Bounds from concavity in the spinless t–V model on a chain with four-rings and three sites per cell at n = 1/2

Spinless fermions move on an infinite one-dimensional lattice with sites A, B and C in each cell. Each cell's bonds, with the far end's cell offset in brackets, are of three types:
  α: A–B, A–C
  β: A–A(1)
  γ: B–C(1)
Coordination numbers are 4 for A, and 2 for B and C.

  H = Σ_bonds [−t T_ij + V q_i q_j],

with T_ij = c†_i c_j + h.c. and q_i = n_i − ½. Here t = 1 and V = 0.5. There are n = 1/2 fermions per site, or 3/2 per cell, and e is the ground-state energy per site. What do energy bounds at other values of V prove about w = ⟨∂H/∂V⟩ per site, in any ground state at V = 0.5?

Bounds on e and w are rounded outwards (lower ones down, upper ones up). Gaps come from the printed numbers.

Here w = (2/3)⟨q_i q_j on α bonds⟩ + (1/3)⟨q_i q_j on β bonds⟩ + (1/3)⟨q_i q_j on γ bonds⟩, averaged over equivalent terms. The ground state at V = 0.5 is a trial state at any other V, so e(V) ≤ e(0.5) + (V − 0.5)w. A lower bound at a larger V therefore limits w from below, and one at a smaller V from above.

Lower bounds come from Anderson's argument. In a symmetry-averaged state equivalent terms have equal means, so one cell of H has the same mean as any cluster operator h with the same total coefficient for each type of term. That mean is at least the lowest level of h over all particle numbers. The equivalent sites are B ~ C. The coefficients are optimized on the sites A0 B0 A1 B1 C1 A2, and then on A0 B0 A1 B1 C1 A2 B2 C2 A3 B3 C3 A4 C4, there with T_ij and q_i q_j allowed on further pairs, in 7 s a point. Sites are named by position, so B1 is site B of cell 1. Upper bounds are from matrix-product states of bond dimension up to 56. The gap between the two is given relative to the energy that the upper bound gains over uncorrelated sites, filled at random. These have energy 0.

At V = 0.5, with sites numbered from 1 as listed, the coefficients on six sites round to
  h = −0.86 T_12 − 0.2 T_34 − 0.94 T_35 − 0.83 T_13 − 0.17 T_36 − T_25 + 0.25 q_1 q_2 − 0.03 q_3 q_4 + 0.78 q_3 q_5 + 0.47 q_1 q_3 + 0.03 q_3 q_6 + 0.5 q_2 q_5.
With 0, 1, 2, … fermions the lowest levels are about 0.50, −1.84, −2.193, −2.192, −2.193, −1.84, 0.50. The proved minimum gives e ≥ −2.1926/3 ≥ −0.7309. A separate certificate, not shown, has less rounded coefficients, and its own minimum over all particle numbers gives −0.7308.

At V = 1, the coefficients on six sites round to
  h = −0.81 T_12 − 0.3 T_34 − 0.89 T_35 − 0.73 T_13 − 0.27 T_36 − T_25 + 0.44 q_1 q_2 − 0.04 q_3 q_4 + 1.6 q_3 q_5 + 0.95 q_1 q_3 + 0.05 q_3 q_6 + q_2 q_5.
The levels are about 1.00, −1.80, −2.438, −2.437, −2.438, −1.80, 1.00. The proved minimum gives e ≥ −2.4379/3 ≥ −0.8127. A separate certificate with less rounded coefficients gives −0.8126.

The table's other lower bounds, including all those on 13 sites, come from separate certificates that are not shown. Unless stated otherwise, what follows uses the better lower bound in each row.
V | lower bound, 6 sites | lower bound, 13 sites | upper bound | gap
0 | −0.6667 | −0.6229 | – | –
0.125 | −0.6804 | −0.6376 | – | –
0.25 | −0.6959 | −0.6534 | −0.6529 | 0.077%
0.375 | −0.7128 | −0.6701 | – | –
0.5 | −0.7308 | −0.6878 | −0.6869 | 0.13%
0.75 | −0.7698 | −0.7261 | – | –
1 | −0.8126 | −0.7685 | −0.7671 | 0.18%
1.5 | −0.9085 | −0.8650 | – | –
2 | −1.0170 | −0.9758 | – | –

The chords from V = 0.5 are:
  to 0: w ≤ (−0.6869 + 0.6229)/0.5 ≤ −0.128
  to 0.125: w ≤ (−0.6869 + 0.6376)/0.375 ≤ −0.131
  to 0.25: w ≤ (−0.6869 + 0.6534)/0.25 ≤ −0.134
  to 0.375: w ≤ (−0.6869 + 0.6701)/0.125 ≤ −0.134
  to 0.75: w ≥ (−0.7261 + 0.6869)/0.25 ≥ −0.157
  to 1: w ≥ (−0.7685 + 0.6869)/0.5 ≥ −0.164
  to 1.5: w ≥ (−0.8650 + 0.6869) ≥ −0.179
  to 2: w ≥ (−0.9758 + 0.6869)/1.5 ≥ −0.193
So −0.157 ≤ w ≤ −0.134, from V = 0.75 and 0.375. The trial state has −0.144 (uncertified). With six sites the range is −0.221 to −0.040.

At V = 0.25 the best chords go to 0.375 and 0.125: w ≥ (−0.6701 + 0.6529)/0.125 ≥ −0.138 and w ≤ (−0.6529 + 0.6376)/0.125 ≤ −0.122, against −0.128 in the trial state.
At V = 1 the best chords go to 1.5 and 0.75: w ≥ (−0.8650 + 0.7671)/0.5 ≥ −0.196 and w ≤ (−0.7671 + 0.7261)/0.25 ≤ −0.164, against −0.177 in the trial state.
Thus w falls by at least 0.026 from V = 0.25 to 1. Concavity also fills in the table: e(0.625) is at least the average of −0.6878 and −0.7261, so at least −0.7070, and at most −0.6869 + 0.125 × (−0.134) ≤ −0.7036.